Lower bounds from smaller clusters, for a biexciton with hole masses 3 and 1.5 and electron mass 1

Four point charges move in continuous three-dimensional space, with H = Σ pᵢ²/2mᵢ + Σᵢ<ⱼ qᵢqⱼ/rᵢⱼ and ħ = 1. Particles 1 to 4 have charges +1, +1, −1, −1 and masses 3, 1.5, 1, 1. E is the bottom of the spectrum, at zero total momentum, with identical particles symmetric in space. Labels such as 13 name groups of particles. Bound E by splitting H.

Bounds are rounded outwards (lower ones down, upper ones up), with the hydrogen molecules' inverse masses and each ν in the sums over pairs rounded down. Gaps, and percentages of them, come from the printed numbers.

If H is split into pieces, E is at least the sum of their ground energies. An attraction −g/r with kinetic energy νk²/2, where the momentum k is conjugate to the separation, has the ground energy −g²/(2ν). An isolated pair has ν = 1/mᵢ + 1/mⱼ:
attracting pairs | g | ν | energy alone
13, 14 | 1 | 4/3 | −0.375
23, 24 | 1 | 5/3 | −0.3

Drop the repulsions (12, 34) and divide each particle's kinetic energy equally among its attractions. Rounded down, the pairs get ν₁₃ = ν₁₄ = 2/3; ν₂₃ = ν₂₄ = 5/6, so E ≥ −½[2 × 1/(2/3) + 2 × 1/(5/6)] = −2.7000. Better, particle 1 gives 0.5 to 13 and 0.5 to 14; 2 gives 0.5 to 23 and 0.5 to 24; 3 gives 0.58 to 13 and 0.42 to 23; 4 gives 0.58 to 14 and 0.42 to 24. Then ν₁₃ = ν₁₄ = 0.7466; ν₂₃ = ν₂₄ = 0.7533, and E ≥ −½[2 × 1/0.7466 + 2 × 1/0.7533] ≥ −2.6669.

At zero total momentum p₁ can be eliminated, and any combination Σcₙpₙ with cⱼ − cᵢ = 1 (and c₁ = 0) is conjugate to the separation of i and j. A semidefinite program picks
k₁₃ = 0.421p₂ + p₃ + 0.24p₄, ν₁₃ = 1.006
k₁₄ = 0.421p₂ + 0.24p₃ + p₄, ν₁₄ = 1.006
k₂₃ = −0.535p₂ + 0.465p₃ − 0.145p₄, ν₂₃ = 1.123
k₂₄ = −0.535p₂ − 0.145p₃ + 0.465p₄, ν₂₄ = 1.123
To three decimals, Σνk² is 0.999p₂² + 1.33p₃² + 1.33p₄² + 0.666p₂·p₃ + 0.666p₂·p₄ + 0.663p₃·p₄, and twice the kinetic energy is p₂² + 1.333p₃² + 1.333p₄² + 0.667p₂·p₃ + 0.667p₂·p₄ + 0.667p₃·p₄. Unrounded, the latter minus the former is positive semidefinite. So E ≥ −½[2 × 1/1.006 + 2 × 1/1.123] ≥ −1.8846.

A triple can also keep part of a repulsion. Each takes a positive part of the kinetic form, which fixes its three ν (rounded here, with their shares of the isolated values; the rest of each is spent in triples that lack that pair). Its energy is at least inf (hφ)/φ for its Hamiltonian h and any φ > 0 (Barta). Here log φ is a polynomial of 255 terms in compactified distances, and Bernstein expansions verify the infimum. With optimized shares:
134: potential −0.52/r₁₃ − 0.52/r₁₄ + 0.58/r₃₄, with ν₁₃ = 0.5931 (44%), ν₁₄ = 0.5931 (44%), ν₃₄ = 0.2059 (10%). Its pair 13 alone would have −0.2280, and the triple is above −0.23085.
234: potential −0.4/r₂₃ − 0.4/r₂₄ + 0.42/r₃₄, with ν₂₃ = 0.6093 (37%), ν₂₄ = 0.6093 (37%), ν₃₄ = 0.0555 (2.8%). Its pair 23 alone would have −0.1313, and the triple is above −0.14311.
123 (and likewise 124): potential −0.48/r₁₃ − 0.6/r₂₃ + 0.5/r₁₂, with ν₁₃ = 0.7036 (53%), ν₂₃ = 0.9667 (58%), ν₁₂ = 0.0730 (7.3%). Its pair 23 alone would have −0.1862, and the triple is above −0.21115.
So E ≥ −0.23085 − 0.14311 − 2 × 0.21115 ≥ −0.7963.

Alternatively, keep all six forces. At each distance R of its nuclei, a hydrogen molecule's electrons lie above the clamped curve W(R), which includes 1/R and is bounded below separately. Let −ε(s) be the resulting lower bound on the nuclear motion sk²/2 + W, so that ε(0) = 1.1746. Let 3 and 4 play the molecule's electrons, with an inverse mass of at least a = 1, and keep only the relative motion of 1 and 2, whose inverse masses, rounded down, add up to ν = 0.9999. Scaling gives s = ν/a ≥ 0.99, and E ≥ −ε/a = −1.0118/1 ≥ −1.0118. Better, give a share θ of the whole potential to this molecule, with a = 0.99, and the rest to a second, of opposite charges, in which 1 and 2 play the electrons, with inverse mass b = 0.3333. What is left lets the nuclei vibrate with s = (0.9999 − 2b)/a ≥ 0.33 and (2 − 2a)/b ≥ 0.06. So E ≥ −1.0380θ²/a − 1.1066(1 − θ)²/b, whose maximum, near θ = 0.760, is at least −0.7969. The value ε = 1.0118 isn't set by the well, but is all that is proved about W beyond R = 170.

From above, 200 correlated Gaussians give E ≤ −0.7008, in ball arithmetic. Relative to that energy:
pieces | E ≥ | gap | seconds
pairs, equal shares | −2.7000 | 285% | –
pairs, tuned shares | −2.6669 | 281% | –
pairs, mixed momenta | −1.8846 | 169% | 0.04
triples | −0.7963 | 14% | 69
one hydrogen molecule | −1.0118 | 44% | –
two hydrogen molecules | −0.7969 | 14% | –
Thus −0.7963 ≤ E ≤ −0.7008, from the row for triples. Triples close 92% of the gap that pairs leave.

The rest is uncertified. The triples' own trial energies add up to −0.7912, so up to about 5.3% of their gap comes from bounding them, and the rest from the splitting. With the repulsions dropped, the best triples would give about −1.82. In the Gaussian state the repulsion is 0.313 (12) and 0.305 (34), or 52% of the pairs' gap of 1.1838. Each triple's mean in that state exceeds its bound. The last column is the loss, relative to |E|, of the best splitting without that triple and its copies.
triple | mean | excess, over all copies | loss without it
134 | −0.20295 | 0.02790 | 20%
234 | −0.11779 | 0.02532 | 15%
123 (×2) | −0.19004 | 0.04222 | 68%

The relaxations' optimal ⟨1/r⟩, beside the Gaussian state's:
pairs | coupling | pairs' optimum | triples' optimum | Gaussians
12 | +1 | dropped | 0.31 | 0.313
13, 14 | −1 | 0.994 | 0.58 | 0.549
23, 24 | −1 | 0.890 | 0.49 | 0.460
34 | +1 | dropped | 0.26 | 0.305